Counting the levels of the Morse potential

In the continuum in three dimensions, H = −∇² + V(r) (ħ = 1, mass ½), with V(r) = 300(2e^(−2r) − 2e^(−r)). For E = −90, −110 and −130, limit the number N(ℓ) of levels below E with angular momentum ℓ, and the total Σ(2ℓ + 1)N(ℓ).

Limits and their constants are rounded outwards to the digits shown (lower ones down, upper ones up), before being turned into whole counts. The tables' limits and the percentages come from the printed numbers.

In t = ln r, N(ℓ) counts the levels of −d²/dt² − q below −λ², where λ = ℓ + ½ and q = r²(E − V). At E = −90, q = 30r²(−3 + 20e^(−r) − 20e^(−2r)), which peaks at r ≈ 1.1 and vanishes at 0.203 and 1.69. As q ≤ 52.68 ≤ 7.5², only ℓ ≤ 6 can count (Hardy). Each nodal interval needs its own share of ∫q₊^p dt, where q₊ = max(q, 0) (Bargmann for p = 1, otherwise Glaser–Martin–Grosse–Thirring):
∫q₊ dt ≈ 46.550, times 1/2, gives N ≤ 23.28/λ
∫q₊² dt ≈ 1756.5, times 3/16, gives N ≤ 329.4/λ³
∫q₊⁴ dt ≈ 3461900, times 945/8192, gives N ≤ 399400/λ⁷
Solvable wells in t, with y ∝ r^b, give both limits. Morse's c + A(2y − y²) has ⌈(√A − √(λ² − c))/|b| − ½⌉ levels. Pöschl and Teller's c + Ay/(1 + y)² has ⌈(√(A + b²/4) − 2√(λ² − c))/b − ½⌉ levels. A negative count means none. Interval arithmetic proves:
(a) Aimed at ℓ = 4, y = (r/1.1)^(5/4) allows q ≥ −60.73 + 110(2y − y²), so N ≥ ⌈7.890 − 4√(λ² + 60.73)/5⌉.
(b) Aimed at ℓ = 0, y = (r/1.2)² allows q ≥ −4.21 + 52(2y − y²), so N ≥ ⌈3.105 − √(λ² + 4.21)/2⌉.
(c) Aimed at ℓ = 4, y = (r/1.1)⁴ allows q ≤ 7.08 + 188y/(1 + y)², so N ≤ ⌈2.965 − √(λ² − 7.08)/2⌉ for λ² > 7.08.
(d) Aimed at ℓ = 0, y = (r/0.98)⁴ allows q ≤ 276y/(1 + y)², so N ≤ ⌈3.684 − λ/2⌉.
The table has the three integral limits that depend on λ, which are to be rounded down, and the lettered ones, which are to be rounded up. Then come the range that all the limits prove, and the true N from a validated node count.
ℓ | p=1 | p=2 | p=4 | (a) | (b) | (c) | (d) | proved | N
0 | 46.6 | 2640 | 51200000 | 1.64 | 2.04 | none | 3.44 | 3–4 | 3
1 | 15.6 | 97.6 | 23400 | 1.54 | 1.83 | none | 2.94 | 2–3 | 2
2 | 9.32 | 21.1 | 655 | 1.34 | 1.48 | none | 2.44 | 2–3 | 2
3 | 6.66 | 7.69 | 62.1 | 1.05 | 1.07 | 1.83 | 1.94 | 2 | 2
4 | 5.18 | 3.62 | 10.7 | 0.69 | 0.63 | 1.16 | 1.44 | 1–2 | 1
5 | 4.24 | 1.98 | 2.63 | 0.25 | 0.16 | 0.56 | 0.94 | 1 | 1
6 | 3.59 | 1.20 | 0.82 | −0.23 | −0.31 | −0.0002 | 0.44 | 0 | 0
The total, 53, is bracketed by 3 + 6 + 10 + 14 + 9 + 11 = 53 and 4 + 9 + 15 + 14 + 18 + 11 = 71. For ℓ ≤ 6, Bargmann alone allows 306, and all the integrals 216. Numerically, as λ rises from ½, N drops at λ ≈ 1.47, 4.10 and 6.27. These have Σλ ≈ 11.84 and Σλ³ ≈ 318.6, which are 51% and 97% of their Lieb–Thirring limits, 23.28 and 329.4.

At E = −110, q = 10r²(−11 + 60e^(−r) − 60e^(−2r)), which peaks at r ≈ 1.0 and vanishes at 0.277 and 1.42. As q ≤ 29.53 ≤ 5.5², only ℓ ≤ 4 can count. The integrals are about 22.874, 491.33 and 306070, so N ≤ 11.44/λ, 92.13/λ³ and 35310/λ⁷.
(a) Aimed at ℓ = 0, y = r² allows q ≥ −7.48 + 36(2y − y²), so N ≥ ⌈2.500 − √(λ² + 7.48)/2⌉.
(b) Aimed at ℓ = 3, y = (r/0.94)⁶ allows q ≤ 7.86 + 104y/(1 + y)², so N ≤ ⌈1.272 − √(λ² − 7.86)/3⌉ for λ² > 7.86.
(c) Aimed at ℓ = 0, y = (r/0.94)⁴ allows q ≤ 124y/(1 + y)², so N ≤ ⌈2.329 − λ/2⌉.
ℓ | p=1 | p=2 | p=4 | (a) | (b) | (c) | proved | N
0 | 22.9 | 738 | 4520000 | 1.10 | none | 2.08 | 2–3 | 2
1 | 7.63 | 27.3 | 2070 | 0.94 | none | 1.58 | 1–2 | 2
2 | 4.58 | 5.90 | 57.9 | 0.64 | none | 1.08 | 1–2 | 1
3 | 3.27 | 2.15 | 5.49 | 0.27 | 0.58 | 0.58 | 1 | 1
4 | 2.55 | 1.02 | 0.95 | −0.14 | 0.10 | 0.08 | 0 | 0
The total, 20, is bracketed by 2 + 3 + 5 + 7 = 17 and 3 + 6 + 10 + 7 = 26.

At E = −130, q = 10r²(−13 + 60e^(−r) − 60e^(−2r)), which peaks at r ≈ 0.86 and vanishes at 0.382 and 1.15. As q ≤ 12.18 ≤ 3.5², only ℓ ≤ 2 can count. The integrals are about 7.3639, 67.201 and 7225.5, so N ≤ 3.682/λ, 12.61/λ³ and 833.6/λ⁷.
(a) Aimed at ℓ = 0, y = (r/0.86)² allows q ≥ −8.06 + 20(2y − y²), so N ≥ ⌈1.736 − √(λ² + 8.06)/2⌉.
(b) Aimed at ℓ = 2, y = (r/0.82)⁶ allows q ≤ 1.31 + 48y/(1 + y)², so N ≤ ⌈0.759 − √(λ² − 1.31)/3⌉ for λ² > 1.31.
(c) Aimed at ℓ = 0, y = (r/0.78)⁶ allows q ≤ 64y/(1 + y)², so N ≤ ⌈0.925 − λ/3⌉.
ℓ | p=1 | p=2 | p=4 | (a) | (b) | (c) | proved | N
0 | 7.37 | 101 | 107000 | 0.29 | none | 0.76 | 1 | 1
1 | 2.46 | 3.74 | 48.8 | 0.13 | 0.44 | 0.43 | 1 | 1
2 | 1.48 | 0.81 | 1.37 | −0.16 | 0.02 | 0.10 | 0 | 0
The total is exactly 1 + 3 = 4.